Is there a gap in a qubit chain with the moves 0001 ↔ 1110, 0101 ↔ 1101 and 1011 ↔ 1111?

Each site of an infinite chain has the states |0⟩, |1⟩, and H = Σhᵢ, where hᵢ acts on 4 consecutive sites as P₁ + P₂ + P₃ + P₄, with orthogonal projectors on
P₁: |0001⟩ + |1110⟩
P₂: 2|0101⟩ − |1101⟩
P₃: |1011⟩ − 3|1111⟩
P₄: the span of |0010⟩, |1010⟩
Bound Δ, the infimum of the positive spectrum over all finite defects and domain walls between zero-energy states.

All bounds are rounded outwards (lower ones down, upper ones up). The percentage width comes from the printed bounds, as does the percentage after “at least”, which is rounded down.

Up to period 3, the repeating pattern on which no term acts is 0.

Upper bounds. H maps a finite defect in such patterns only to other shapes and positions of it, and any positive level among these is at least Δ. A search of hundreds of defects for low levels gave this example:
- …000 11 000… reaches more than 1000 shapes. Keeping 3, 10, 40, 200, 1000 of them, always adding the narrowest neighbour (widths up to 5, 7, 8, 11, 13), and minimizing ⟨H²⟩/⟨H⟩, which ignores zero modes, gives Δ ≤ 0.409, 0.409, 0.356, 0.352, 0.352.

On 5 sites, h₁+h₂ splits the strings on which it acts into connected classes. Those with the lowest nonzero levels are:
00010 11100: [[3,1], [1,1]]/2, characteristic polynomial 2x² − 4x + 1, eigenvalues (2 − √2)/2, (2 + √2)/2
00011 10101 11101: [[5,0,5], [0,18,−4], [5,−4,7]]/10, characteristic polynomial (x − 1)(10x² − 20x + 1), eigenvalues (10 − 3√10)/10, 1, (10 + 3√10)/10
00101 01101: [[9,−2], [−2,1]]/5, characteristic polynomial 5x² − 10x + 1, eigenvalues (5 − 2√5)/5, (5 + 2√5)/5
01011 01111 10111 11011 11111: [[9,−3,0,−4,0], [−3,9,0,0,0], [0,0,1,0,−3], [−4,0,0,3,−3], [0,0,−3,−3,18]]/10, characteristic polynomial x(2500x⁴ − 10000x³ + 12725x² − 5450x + 387), eigenvalues 0, 0.0878, 0.721, 1.28, 1.91

On 7 sites, h₁+h₂+h₃+h₄ has these lowest classes:
the 19 strings connected to 0000001: eigenvalues 0.0245, 0.0516, 0.141, 0.300, …
0000010 0011100 (and 2 more with this spectrum): [[3,1], [1,1]]/2, characteristic polynomial 2x² − 4x + 1, eigenvalues (2 − √2)/2, (2 + √2)/2
the 19 strings connected to 0000011: eigenvalues 0.0708, 0.0761, 0.146, 0.294, …
the 23 strings connected to 0000111: eigenvalues 0.0828, 0.128, 0.134, 0.176, …
0100010 0101100 0111100 1000010 1011100 1100010 1101100 1111100: [[15,0,5,0,0,0,0,0], [0,9,−3,0,0,0,−4,0], [5,−3,14,0,0,0,0,0], [0,0,0,15,5,0,0,0], [0,0,0,5,6,0,0,−3], [0,0,0,0,0,15,0,5], [0,−4,0,0,0,0,3,−3], [0,0,0,0,−3,5,−3,23]]/10, eigenvalues 0.0457, 0.339, 0.803, 1.19, …
1000100 1011000 1111000: [[15,0,5], [0,1,−3], [5,−3,14]]/10, characteristic polynomial (x − 1)(20x² − 40x + 1), eigenvalues (10 − √95)/10, 1, (10 + √95)/10
1000101 1001101 1011001 1111001: [[23,−4,0,5], [−4,2,0,0], [0,0,1,−3], [5,0,−3,14]]/10, characteristic polynomial 100x⁴ − 400x³ + 385x² − 50x + 1, eigenvalues 0.0245, 0.125, 1.27, 2.58

Lower bounds. Let εₘ be the least nonzero level of m consecutive terms with open ends. Terms more than 3 apart commute, so their products are ≥ 0, and ‖h‖ ≤ 1. Squaring the block and adding its translates, as Knabe did, then gives Δ ≥ (mεₘ − 3²)/(m − 3), which no length below makes positive. More flexibly, a semidefinite program makes Σᵢⱼhᵢhⱼ/(m − |i − j|) − γΣhᵢ/m + Y⊗1 − 1⊗Y ≥ 0 on the block, where Y acts on the excited states of m − 1 terms, within each class of strings that they connect. Over all translates Y cancels and only distant products are missing, so H² ≥ γH and Δ ≥ γ.
m | largest matrix | εₘ ≥ | in the class of | unknowns in Y | γ | seconds
4 | 23 | 0.0245 | 1000101 | 168 | fails (≈ −0.30) | 0.06
5 | 48 | 0.0253 | 10001000 | 786 | 0.133 | 0.4
6 | 98 | 0.0253 | 100010000 | 3616 | 0.149 | 15
7 | 196 | 0.0253 | 1000100000 | – | not run | 0.2

What mattered at m = 5. Each version of that inequality is limited by a worst block state (uncertified), whose products at distance 0, 1, … add up to about the best γ, in units of its energy. With Y = 0 it has ≈0, 10, 7, 14, 69% of its energy on successive terms, whereas Y forces equal shares.
version | % of its energy in the leading parts of h | products by distance | γ
Y = 0 | P₂: 76, P₄: 21, P₁: 3, the rest: <1 | 1.000, −0.354, −0.252, −1.184, 0.0003 | none
no products beyond distance 3 | P₁: 35, P₄: 33, P₂: 21, P₃: 11 | 1.0000, −0.3598, −0.3196, −0.2654 | 0.0552
full | P₁: 61, P₄: 31, P₂: 5, P₃: 3 | 1.000, −0.073, −0.585, −0.241, 0.033 | 0.133

So 0.149 ≤ Δ ≤ 0.352, a width of 58% of the upper bound. The level ε₇ ≤ 0.0254, with 24, 50, 26, ≈0, ≈0, ≈0, ≈0% of its energy on successive terms, lies at least 82% below Δ: the ends put it inside the bulk gap.